Second-order perturbation theory made rigorous: a lower bound on the ²S energy of Os⁶⁹⁺

In Os⁶⁹⁺, N = 7 electrons move around a fixed nucleus of charge Z = 76. In atomic units their nonrelativistic Hamiltonian is H = Σ h_i + Σ 1/r_ij, with h = −½∇² − Z/r and the second sum over the 21 pairs. We bound E, the lowest energy with total spin S = 1/2, orbital angular momentum L = 0 and even parity, in the continuum and not just in a basis set. H conserves those and the z components of S and L, so we fix them all. States and levels of H always mean those of this sector. Working is shown rounded, but the final bounds have been verified in interval arithmetic from the exact integrals. Bounds on E are rounded outwards, and the windows between them come from the printed numbers. Some other working uses unrounded values, so its last digits may not match, and a number printed as zero may only be small.

Shells and pairs
The levels of h are −Z²/2n², which is −2888 for the K shell (1s) and −722 for the L shell (2s and 2p). Call everything orthogonal to them external, or X. There h ≥ −Z²/18 = −320.9. The lowest occupation of the shells is K²L⁵, with a one-electron energy of −(13/8)Z² = −9386. Its only ²S term comes from the configuration 1s² 2s 2p⁴. Call it Φ. Here are the hydrogenic pair states ψ, with the mean number of pairs that Φ has in each. The last column is the squared norm of the part of ψ/r₁₂ in which both electrons are external.
pair | number | ⟨r₁₂⟩ | ⟨1/r₁₂⟩ | both external
1s² ¹S | 1 | 0.02878 | 47.50 | 1107
1s2s ¹S | 1/2 | 0.08119 | 17.62 | 210
1s2s ³S | 3/2 | 0.08239 | 14.28 | 5.71
1s2p ¹P° | 2 | 0.06721 | 19.75 | 109
1s2p ³P° | 6 | 0.07081 | 17.16 | 25.3
2s² ¹S | 0 | 0.1114 | 11.43 | –
2s2p ¹P° | 1 | 0.08851 | 14.55 | 74.1
2s2p ³P° | 3 | 0.1172 | 10.09 | 9.20
2p² ¹S | 4/3 | 0.08990 | 16.48 | 189
2p² ³P | 3 | 0.09498 | 12.47 | 20.8
2p² ¹D | 5/3 | 0.09295 | 14.07 | 74.2
The pairs 2s² ¹S and 2p² ¹S have the same symmetry. The element between them is 0.02484 for r₁₂.

The upper bound
Summed over the pairs, the repulsion is 47.50 + (1/2)·17.62 + (3/2)·14.28 + 2·19.75 + 6·17.16 + 14.55 + 3·10.09 + (4/3)·16.48 + 3·12.47 + (5/3)·14.07 = 347.8, so the hydrogenic state has the energy −9038.2. With Z − q in place of Z in its orbitals, it has −(13/8)(Z² − q²) + 4.577(Z − q). That is least at q = 1.41, and gives E ≤ −9041.4. Hydrogenic orbitals with the separate charges 75.6 for 1s, 74.2 for 2s and 73 for 2p, made orthogonal in order of n, give E ≤ −9043.5.

Floors under the other states
Bazley's inequality says that 1/r₁₂ ≥ Π(Π r₁₂ Π)⁻¹Π for any projector Π on pair states. For each pair we may choose Π according to where the other electrons are, since that commutes with everything that acts on the pair. Take Π to project on the KK, KL or LL pair states, whichever makes the number of K electrons 2. The resulting Hamiltonian conserves the occupation of the shells. With two K electrons, each pair within the K and L shells keeps a repulsion of 1/⟨r₁₂⟩. The exception is 2s² ¹S with 2p² ¹S, whose 2 × 2 matrix has to be inverted. That gives them 9.568 and 11.85, with −2.644 between them. All other pairs keep nothing.

In K²L⁴X, the K and L electrons must have spin 0 or 1. Of such terms, 1s² 2s² 2p² with 1s² 2p⁴ ³P keeps the least repulsion, 34.74 + 12.32 + 3·12.14 + 14.88 + 3·14.12 + 9.568 + 11.30 + 3·8.533 + 10.53 = 197.7 in 1s² 2s² 2p², likewise 213.2 in 1s² 2p⁴, and −1.5 between them. The lower eigenvalue of that matrix is 197.6. In the same way, each other occupation that occurs in the sector has a floor under its energy.
occupation | one-electron energy ≥ | lowest term | repulsion kept | floor
K²L⁴X | −8984.9 | 1s² 2s² 2p² with 1s² 2p⁴ ³P | 197.6 | −8787.3
K²L³X² | −8583.8 | 1s² 2s² 2p with 1s² 2p³ ²P° | 139.8 | −8444.0
KL⁶ | −7220.0 | – | 0 | −7220.0
KL⁵X | −6818.9 | – | 0 | −6818.9
KL⁴X² | −6417.8 | – | 0 | −6417.8
L⁷ | −5054.0 | – | 0 | −5054.0
L⁶X | −4652.9 | – | 0 | −4652.9
L⁵X² | −4251.8 | – | 0 | −4251.8
Of the remaining occupations that symmetry doesn't rule out, K²L²X³ has the lowest floor, −8090.2.
Φ itself keeps a repulsion of 275.8, for an energy of −9110.2. So far, then, E ≥ −9110.2.

Treating Φ exactly
We needn't give up any repulsion in Φ. Let μ = ⟨Φ|H|Φ⟩ = −9038.2, and let R = (H − μ)Φ be the residual. Divide the states orthogonal to Φ into parts, such that H is at least the operator that equals μ + g_c on part c, and let w_c be the squared norm of R in that part. For a state aΦ + Σ χ_c, completing the square in each χ_c gives
⟨H − μ + x⟩ ≥ x|a|² + Σ [2 Re(a⟨χ_c|R⟩) + (x + g_c)|χ_c|²] ≥ [x − Σ w_c/(x + g_c)]|a|².
So E ≥ μ − x whenever every x + g_c is positive and x ≥ Σ w_c/(x + g_c). This is the Feshbach–Schur, or Löwdin, bound. Each gap g_c is a floor less μ.

Since Φ is an eigenstate of Σ h_i, R is just the part of (Σ 1/r_ij)Φ that is orthogonal to Φ. Its weight in K²L³X² is 74.1 + 3·9.20 + (4/3)·189 + 3·20.8 + (5/3)·74.2 = 540. Its weight in K²L⁴X can be estimated from the spherical mean Y(r) of the potential that an outer electron feels from the others. The external part of Y times its orbital has a squared norm of ⟨Y²⟩ less the part within K and L, which is 7702 − 6853 = 850 for 2s and 9027 − 8216 = 811 for 2p. That adds up to 4094 over the outer electrons, and with exchange and the other moves it is 3486. Its whole squared norm is the variance σ² = 6345, and the lowest gap is g = 250.9. Temple's inequality would give x = σ²/g = 25.3. Our inequality with a single part needs x(x + 250.9) = 6345, or x = 23.2. But not all of R lies at the lowest floor. With one part for each occupation, x = 14.8:
part | weight w | gap g | w/(x + g)
K²L⁴X | 3486 | 250.9 | 13.1
K²L³X² | 540 | 594.2 | 0.9
KL⁶ | 147 | 1818 | 0.1
KL⁵X | 547 | 2219 | 0.2
KL⁴X² | 484 | 2620 | 0.2
L⁷ | 5.05 | 3984 | 0.0
L⁶X | 28.8 | 4385 | 0.0
L⁵X² | 1107 | 4786 | 0.2

Step 1
We can divide a part further by the hydrogenic shell n of its external electrons, counting the continuum as n = ∞. Beyond shell n, each has h ≥ −Z²/2(n + 1)². At each step we try separating the next shell wherever we can, as far as n = 4 for one external electron and n = 3 for two.

Fixing the angular momentum l of a lone external electron fixes the parity of the others and limits their L, which can rule out their lowest term. In each part of K²L⁴X that isn't yet divided by l, we try separating the l with the most weight among those that would raise the floor.

The Hamiltonian H′ behind the floors discards D = H − H′ ≥ 0, whose mean in Φ is Δ = 347.8 − 275.8 = 72.0. With P = |Φ⟩⟨Φ|, our bound amounts to dropping (1 − P)D(1 − P). If we drop (1 − τP)D(1 − τP) instead, R is multiplied by τ, and Φ loses (1 − τ)²Δ. Writing s = Σ w_c/(x + g_c), the condition becomes x ≥ (1 − τ)²Δ + τ²s, which at the best τ is x ≥ sΔ/(s + Δ).

Of the seven divisions that we try, we list the best two.
try | x falls by
separate n = 3 in K²L⁴X | 2.8
separate l = 1 in K²L⁴X | 0.3
use the discarded repulsion | 2.4
So we separate n = 3 in K²L⁴X. Then x = 11.9, with:
part | weight w | gap g | w/(x + g)
K²L⁴X with n = 3 for X | 1245 | 250.9 | 4.7
K²L⁴X with n ≥ 4 for X | 2241 | 391.2 | 5.6

Step 2
The floors don't need any repulsion in Φ. So where Π would put a pair's electron back in the L shell to make K²L⁵, we can instead project on pairs with that electron in shell n = 3. The largest eigenvalue of r₁₂ is under 13.62/Z with a K partner and 16.81/Z with an L partner, so that shell's floor in K²L⁴X rises by 76(2/13.62 + 4/16.81) = 29.2. But Φ then keeps only its KK repulsion, so Δ grows to 313.1.

Of the eight divisions that we try, we list the best one.
try | x falls by
separate n = 4 in K²L⁴X | 0.6
let the n = 3 electron of K²L⁴X feel the repulsion | 0.5
use the discarded repulsion | 1.7
So we use the discarded repulsion. Then x = 10.3, with s = 12.0.

Step 3
Of the eight divisions that we try, we list the best three.
try | x falls by
separate l = 1 in K²L⁴X with n = 3 for X | 0.1
separate n = 4 in K²L⁴X | 0.5
separate n = 3 in K²L³X² | 0.2
let the n = 3 electron of K²L⁴X feel the repulsion | −0.8
So we separate n = 4 in K²L⁴X. Then x = 9.8, with:
part | weight w | gap g | w/(x + g)
K²L⁴X with n = 4 for X | 346 | 391.2 | 0.9
K²L⁴X with n ≥ 5 for X | 1895 | 456.2 | 4.1

Step 4
Of the eight divisions that we try, we list the best three.
try | x falls by
separate l = 1 in K²L⁴X with n = 3 for X | 0.1
separate l = 1 in K²L⁴X with n ≥ 5 for X | 0.0
separate n = 3 in K²L³X² | 0.2
let the n = 3 electron of K²L⁴X feel the repulsion | −0.7
We keep a try only if it lowers x by at least 0.2, before rounding. Here none does, so we stop.

The proof
Take x = 9.9. The lowest gap of any state is 250.9, so every x + g_c is positive, and Σ w_c/(x + g_c) = 1245.1/260.75 + 345.66/401.14 + 1895.4/466.12 + 540.44/604.07 + 147.08/1828.1 + 547.40/2229.2 + 483.60/2630.3 + 5.0495/3994.1 + 28.754/4395.2 + 1106.6/4796.3 = 11.35. With Δ = 72.00, that makes sΔ/(s + Δ) = 9.80 ≤ x. So E ≥ μ − 9.9, with μ ≥ −9038.2.

Result
−9048.1 ≤ E ≤ −9043.5. The window of 4.6 is 1.3% of the hydrogenic state's repulsion, where Bazley's inequality alone left 66.7. For comparison, we try the hydrogenic states of six other terms, each at its best q. Three come out below our window, and the highest of those is 1s² 2s² 2p³ with 1s² 2p⁵ ²P°. It has a repulsion of 4.401Z, so with q = 1.35 its energy is at most −9054.5. That proves that the lowest ²S state lies at least 6.4 above the lowest ²P° state.